Frustrating spins 1/2 on a 9-site fragment of the triangular lattice

All 9 sites have spin s = 1/2. H = Σ J Sᵢ·Sⱼ over 12 bonds:
J = 1 on 1–2, 2–3, 2–4, 3–5, 5–6, 6–9, 7–9, 8–9
J = x on 1–3, 3–4, 6–7, 6–8
As x rises from 0, bound the first point x* at which the ground state's total spin changes.

Bounds are rounded outwards (lower ones down, upper ones up), and the intercepts and slopes of the states' lines are rounded up. Percentages come from the printed bounds.

Write H = A + xB. For x ≤ 0, Lieb–Mattis applies to the sublattices {1,3,4,6,7,8} and {2,5,9}, of spins 6×1/2 = 3 and 3×1/2 = 3/2, so S = 3/2. Let E be the lowest energy with S = 3/2, and F that of the other 4 sectors. Certified diagonalization (<0.1 s) gives, at x = 0:
S | multiplets | energy ≥ | slope ⟨B⟩ ≤
1/2 | 42 | −3.251 | 0.580
3/2 | 48 | −3.359 | 0.811
5/2 | 27 | −2.194 | 0.924
7/2 | 8 | −0.152 | 0.917
9/2 | 1 | 1.999 | 1.001

Split B into solvable pieces, with S(…) summing spins:
  S₃·S(1,4) ≥ −(1/2)×(1 + 1) = −1; likewise S₆·S(7,8)
So B ≥ −2×1 = −2. By Weyl, F ≥ −3.251 − 2x while E's state at x = 0 gives E ≤ −3.358 + 0.811x, so x* ≥ 0.107/2.811 ≥ 0.0380.

E and F are concave, so they lie above their chords and below their states' lines ⟨A⟩ + x⟨B⟩. The spin holds while one of E's lines is under F's chords, and has changed once one of F's lines is under E's chords. A coarse scan first finds the spin changed at x = 0.5, so start there.
x = 0.5: E ≥ −3.003 with line −3.29 + 0.577x, and F ≥ −3.277 (S = 1/2) with line −2.768 − 1.014x.
  −3.358 + 0.811x minus F's chord is −0.107 at 0 and 0.3245 at 0.5, so x* ≥ 0.5×0.107/0.4315 ≥ 0.12.
  −2.768 − 1.014x minus E's chord is 0.591 at 0 and −0.272 at 0.5, so x* ≤ 0.5×0.591/0.863 ≤ 0.35.
x = 0.2: E ≥ −3.203 with line −3.351 + 0.743x, and F ≥ −3.154 (S = 1/2) with line −3.23 + 0.383x.
  [0, 0.2] is safe: at worst, at 0.2, −3.202 < −3.154.
  −3.351 + 0.743x minus F's chord is −0.0484 at 0.2 and 0.2975 at 0.5, so x* ≥ 0.2 + 0.3×0.0484/0.3459 ≥ 0.241.
  −2.768 − 1.014x minus E's chord is 0.2322 at 0.2 and −0.272 at 0.5, so x* ≤ 0.2 + 0.3×0.2322/0.5042 ≤ 0.339.
x = 0.3: E ≥ −3.131 with line −3.339 + 0.698x, and F ≥ −3.122 (S = 1/2) with line −3.201 + 0.267x.
  [0.2, 0.3] is safe: at worst, at 0.3, −3.129 < −3.122.
  −3.339 + 0.698x minus F's chord is −0.0076 at 0.3 and 0.287 at 0.5, so x* ≥ 0.3 + 0.2×0.0076/0.2946 ≥ 0.305.
  −3.201 + 0.267x minus E's chord is 0.0101 at 0.3 and −0.0645 at 0.5, so x* ≤ 0.3 + 0.2×0.0101/0.0746 ≤ 0.328.
x = 0.34: E ≥ −3.1032 with line −3.3331 + 0.6767x, and F ≥ −3.1313 (S = 1/2) with line −2.8628 − 0.7894x.
  −3.3331 + 0.6767x minus F's chord is −0.00809 at 0.3 and 0.028278 at 0.34, so x* ≥ 0.3 + 0.04×0.00809/0.036368 ≥ 0.308.
  −2.8628 − 0.7894x minus E's chord is 0.03138 at 0.3 and −0.027996 at 0.34, so x* ≤ 0.3 + 0.04×0.03138/0.059376 ≤ 0.322.
x = 0.315: E ≥ −3.1202 with line −3.3374 + 0.6899x, and F ≥ −3.1174 (S = 1/2) with line −3.1954 + 0.2479x.
  [0.3, 0.315] is safe: at worst, at 0.315, −3.120 < −3.118.
  −3.3374 + 0.6899x minus F's chord is −0.0026815 at 0.315 and 0.028466 at 0.34, so x* ≥ 0.315 + 0.025×0.0026815/0.0311475 ≥ 0.3171.
  −2.8628 − 0.7894x minus E's chord is 0.008739 at 0.315 and −0.027996 at 0.34, so x* ≤ 0.315 + 0.025×0.008739/0.036735 ≤ 0.3210.
x = 0.323: E ≥ −3.1147 with line −3.3361 + 0.6857x, and F ≥ −3.1181 (S = 1/2) with line −2.8715 − 0.7632x.
  −3.3361 + 0.6857x minus F's chord is −0.0027045 at 0.315 and 0.0034811 at 0.323, so x* ≥ 0.315 + 0.008×0.0027045/0.0061856 ≥ 0.3184.
  −2.8715 − 0.7632x minus E's chord is 0.008292 at 0.315 and −0.0033136 at 0.323, so x* ≤ 0.315 + 0.008×0.008292/0.0116056 ≤ 0.3208.
x = 0.32: E ≥ −3.1168 with line −3.3366 + 0.6873x, and F ≥ −3.1162 (S = 1/2) with line −3.1935 + 0.2419x.
  [0.315, 0.32] is safe: at worst, at 0.32, −3.1166 < −3.1162.
  −3.3361 + 0.6857x minus F's chord is −0.000476 at 0.32 and 0.0034811 at 0.323, so x* ≥ 0.32 + 0.003×0.000476/0.0039571 ≥ 0.3203.

So 0.3203 ≤ x* ≤ 0.3208. The width is 0.16% of the lower end, and Weyl's bound reached 12% of that end. To first order in x, S = 1/2 would cross at (−3.251 + 3.359)/(0.811 − 0.58) ≈ 0.468. Classical spins start to cant near 0.333. Further diagonalization finds a ground state with S = 1/2 at x = 0.322, 0.5, 1, 1.5, 2, 3, 5 and 10.